Driven two-mode Jaynes–Cummings model: sixth level of a sector

A doublet (σz = ±1, σ₊ = σ₋† = |↑⟩⟨↓|) couples to untruncated oscillators a and b. In units of a's quantum,
H = a†a + b†b + σz + 0.1(abσ₊ + a†b†σ₋) + 0.5(σ₊ + σ₋).
Enclose the sixth-lowest eigenvalue E among the states that H connects to |0,1,↓⟩ (no quanta in a, one in b).

Bounds are rounded outwards (lower ones down, upper ones up). Gaps come from the printed numbers.

abσ₊ annihilates |0,1,↓⟩, and σ₊ and a†b†σ₋ alternately generate |0,1,↓⟩, |0,1,↑⟩, |1,2,↓⟩, |1,2,↑⟩, |2,3,↓⟩, …. In this chain d(n) = ⟨n|H|n⟩ and β(n) = ⟨n−1|H|n⟩², counting sites from 0.
|j,j+1,↓⟩: d(2j) = j + (j+1) − 1 = 2j, β(2j) = 0.01j(j+1).
|j,j+1,↑⟩: d(2j+1) = j + (j+1) + 1 = 2j + 2, β(2j+1) = 0.25.
Thus d = 0, 2, 2, 4, 4, 6, 6, 8, … and β = 0, 0.25, 0.02, 0.25, 0.06, 0.25, 0.12, 0.25, ….

For any weight q > 0, a link can lower the energy by at most qψ(n)² + (β/q)ψ(n−1)², by a completed square. So H ≥ diag R, with R(n) = d(n) − q(n) − β(n+1)/q(n+1) and q(0) = 0. For the tail, q(2j) = 0.4(j+1) and q(2j+1) = 2 give, for n ≥ 1,
R(2j) = 2j − 0.4(j+1) − 0.125 = 1.6j − 0.525,
R(2j+1) = 2j + 2 − 2 − 0.025(j+1) = 1.975j − 0.025.
Beyond site 8, R(n) ≥ R(10) = 7.475 ≥ x = 5.65, so there the pivots of H − x, eliminated inwards by p(n) = d(n) − x − β(n+1)/p(n+1), are at least q(n). From q(9) = 2, rounding down:
p(8): 2.35 − 0.25/2 → 2.225
p(7): 2.35 − 0.2/2.225 → 2.26
p(6): 0.35 − 0.25/2.26 → 0.239
p(5): 0.35 − 0.12/0.239 → −0.153
p(4): −1.65 + 0.25/0.153 → −0.017
p(3): −1.65 + 0.06/0.017 → 1.879
p(2): −3.65 − 0.25/1.879 → −3.784
p(1): −3.65 + 0.02/3.784 → −3.645
p(0): −5.65 + 0.25/3.645 → −5.582
With five negative pivots, Sylvester's law of inertia allows at most five levels below x, so E ≥ 5.65.

Cutting the chain after site 8 can only raise each level (Ritz). At x = 5.652, rounding up:
p(8): 2.348 → 2.348
p(7): 2.348 − 0.2/2.348 → 2.263
p(6): 0.348 − 0.25/2.263 → 0.238
p(5): 0.348 − 0.12/0.238 → −0.156
p(4): −1.652 + 0.25/0.156 → −0.049
p(3): −1.652 + 0.06/0.049 → −0.427
p(2): −3.652 + 0.25/0.427 → −3.066
p(1): −3.652 + 0.02/3.066 → −3.645
p(0): −5.652 + 0.25/3.645 → −5.583
Six are negative, so E < 5.652.

Likewise, with more digits and enough sites to converge, for levels 1 to 7:
level | uncoupled | lower | upper
1 | 0 | −0.1186 | −0.1185
2 | 2 | 1.8206 | 1.8207
3 | 2 | 2.1777 | 2.1778
4 | 4 | 3.7388 | 3.7389
5 | 4 | 4.2582 | 4.2583
6 | 6 | 5.6512 | 5.6513
7 | 6 | 6.3442 | 6.3443
Levels 2 and 3 stay at least 0.357 apart.

Levels 5 to 7 have the mean spacing D ≈ 1.04. Each row is a separate certificate, whose pivots keep more digits than the worked ones.
last site kept | lower (pivots) | upper (chain cut there) | gap/D | time
5 | 4.27 (tail) | 6.12 | 1.8 | 4 ms
6 | 5.641 | 5.720 | 0.076 | 4 ms
7 | 5.6508 | 5.6539 | 0.0030 | 3 ms
8 | 5.65114 | 5.65130 | 1.5e-4 | 3 ms
9 | 5.6512281 | 5.6512302 | 2.0e-6 | 3 ms
10 | 5.651229007 | 5.651229041 | 3.3e-8 | 3 ms
(tail): set by the least R further out.

The uncertified eigenvector's largest weights are 63.7% on |3,4,↓⟩, 30.1% on |2,3,↑⟩ and 3.1% on |3,4,↑⟩, with ⟨a†a⟩ ≈ 2.67, ⟨b†b⟩ ≈ 3.67 and ⟨σz⟩ ≈ −0.334.